Choosing moments to bound the energy of 1,3,5-triazine in the Pariser–Parr–Pople model

The molecule is C₃H₃N₃, with the SMILES c1ncncn1. Its six heavy atoms, numbered in that order, have one π orbital each, and the six bonds are 1–2–3–4–5–6 and 1–6. The Hamiltonian is H = −t Σ hᵢⱼ + Σ εᵢnᵢ + U Σ nᵢ↑nᵢ↓ + Σ Vᵢⱼ(nᵢ − 1)(nⱼ − 1), where hᵢⱼ = Σσ (c†ᵢσ cⱼσ + h.c.) hops along a bond. Here t = 2.4 eV and U = 8 eV. The site energy εᵢ is −2 eV on nitrogens 2, 4 and 6, and 0 elsewhere. The geometry is idealized as flat, with bonds of 1.4 Å and regular rings. The last sum has each pair of atoms once. At r Å apart, Vᵢⱼ is the screened form U/(2√(1 + 0.6117r²)) rounded to 0.01 eV, which at the shortest distances gives 2.70 eV at 1.40 Å, 1.87 eV at 2.42 Å and 1.66 eV at 2.80 Å.

E₀ is the lowest energy of this finite lattice model with six π electrons. Which of 10 families of constraints raise a lower bound on it most?

Bounds are rounded outwards (lower ones down, upper ones up, after a tiny safety margin that can shift even round values). Unless stated otherwise, gaps and percentages come from the printed numbers.

The Hückel levels are −5.903, −3.600 (twice), 1.600 (twice) and 3.903 eV, so six free electrons close a shell below a gap of 5.200 eV, at a total of −26.21 eV. With the interaction, the best determinant found gives E₀ ≤ −17.696 eV, and a Lanczos vector of spin 0 over 400 determinants gives E₀ ≤ −18.789 eV. Their difference, 1.093 eV, serves as the correlation energy.

A ground state makes the matrix ⟨A†B⟩ positive semidefinite for A, B in any list of operators, and has ⟨A†(Σnᵢ − 6)⟩ = 0, so the least ⟨H⟩ under these conditions is a lower bound. The first list has 1, cᵢσ, nᵢ, nᵢ↑nᵢ↓, cᵢ↑cᵢ↓, the spins Sᵢ and their adjoints. Averaging over spin rotations and the six permutations of the atoms that preserve H leaves 30 unknown moments, and the bound is −25.201 eV. No state has the optimal moments found. They make atom 1 empty, single and double with probabilities p₀ = 0.000, p₁ = 1.000 and p₂ = 0.000, for which Cauchy–Schwarz limits √(⟨h₁₂⟩² + ⟨h₁₆⟩²) to √(8p₁)(√p₀ + √p₂) = 0.00, yet they have √(1.333² + 1.333²) = 1.89.

At atom 1 the equations of motion are
  [c₁↑, H] = −2.4c₂↑ − 2.4c₆↑ + 8n₁↓c₁↑ + φc₁↑,
  [n₁↓c₁↑, H] = 8n₁↓c₁↑ + φn₁↓c₁↑ − 2.4(n₁↓c₂↑ − S⁻₁c₂↓ + c†₂↓c₁↑c₁↓) − 2.4(n₁↓c₆↑ − S⁻₁c₆↓ + c†₆↓c₁↑c₁↓),
where φ = 2.7(n₂ − 1) + 2.7(n₆ − 1) + 1.87(n₃ − 1) + 1.87(n₅ − 1) + … is the potential of the other atoms.
They suggest some of these 10 candidates, each taken together with adjoints, spin-rotated images and i ↔ j:
- Hubbard operators: nᵢ↓cᵢ↑ on the 6 atoms
- bond hops: c†ᵢσ cⱼσ′ on the 6 bonds
- spin-dressed electrons: Sᶻᵢcⱼ↑ + S⁻ᵢcⱼ↓ on the 6 bonds
- pair-dressed holes: c†ⱼ↓cᵢ↑cᵢ↓ on the 6 bonds
- exchange operators: Sᵢ·Sⱼ on the 6 bonds
- assisted hops: Σσ (nᵢ,−σ − ½)c†ᵢσ cⱼσ on the 6 bonds
- distant spin dressings: Sᶻᵢcₖ↑ + S⁻ᵢcₖ↓ on the 6 pairs i, k two bonds apart
- distant charge dressings: nᵢcₖ↑ on the 6 pairs i, k two bonds apart
- three-site operators: the spin-½ parts of c†cc, one factor per atom, on the 6 connected triples
- three-site density matrices: ρ ⪰ 0 on the 6 connected triples

Each round tries every candidate left. The table gives the share of the remaining gap that it closes, and the best is kept. A row ends when its family is kept. We stop after six rounds. Figures for sets whose bounds aren't printed use unrounded values.

candidate | round 1 | round 2 | round 3 | round 4 | round 5 | round 6
Hubbard operators | 81% | 21% | 26% | 11% | 23% | 33%
bond hops | 87%
spin-dressed electrons | 0% | 21% | 25% | 35%
pair-dressed holes | 43% | 1% | 0% | 0% | 11% | 17%
exchange operators | 0% | 0% | 5% | 7% | 4% | 5%
assisted hops | 39% | 25%
distant spin dressings | 0% | 0% | 6% | 0% | 20% | 19%
distant charge dressings | 0% | 0% | 0% | 0% | 14% | 19%
three-site operators | 0% | 3% | 9% | 1% | 36%
three-site density matrices | 76% | 15% | 37%

round | added | moments | largest block | seconds for the kept set | E₀ ≥ | gap/correlation energy
1 | bond hops | 58 | 14 | 0.1 | −19.594 | 74%
2 | assisted hops | 119 | 26 | 0.1 | −19.393 | 55%
3 | three-site density matrices | 169 | 26 | 0.2 | −19.170 | 35%
4 | spin-dressed electrons | 180 | 26 | 0.3 | −19.037 | 23%
5 | three-site operators | 282 | 28 | 0.8 | −18.948 | 15%
6 | Hubbard operators | 303 | 32 | 0.8 | −18.895 | 9.7%

The spin-dressed electrons work together with the bond hops: they raise the bound by under 0.001 eV in round 1, but by 0.170 eV in round 2. Once the bond hops are in, the gain from Hubbard operators falls from 5.215 eV to 0.170 eV. Leaving one family out of the final set multiplies its gap by 2.6 (bond hops), 1.43 (assisted hops), 1.26 (three-site density matrices), 1.90 (spin-dressed electrons), 1.81 (three-site operators) and 1.50 (Hubbard operators).

Here are some uncertified moments of the optima found, beside the symmetry-averaged trial state's. Some spin correlations are left out.

moment | round 1 | round 2 | round 6 | trial state
⟨n₁⟩ | 0.848 | 0.853 | 0.847 | 0.841
⟨n₂⟩ | 1.152 | 1.147 | 1.153 | 1.159
⟨n₁↑n₁↓⟩ | 0.086 | 0.095 | 0.103 | 0.107
⟨n₂↑n₂↓⟩ | 0.238 | 0.242 | 0.256 | 0.266
⟨h₁₂⟩ | 1.241 | 1.245 | 1.230 | 1.238
⟨S₁·S₂⟩ | – | – | −0.249 | −0.240

With the multipliers checked in interval arithmetic, the families kept give −18.895 ≤ E₀ ≤ −18.789 eV.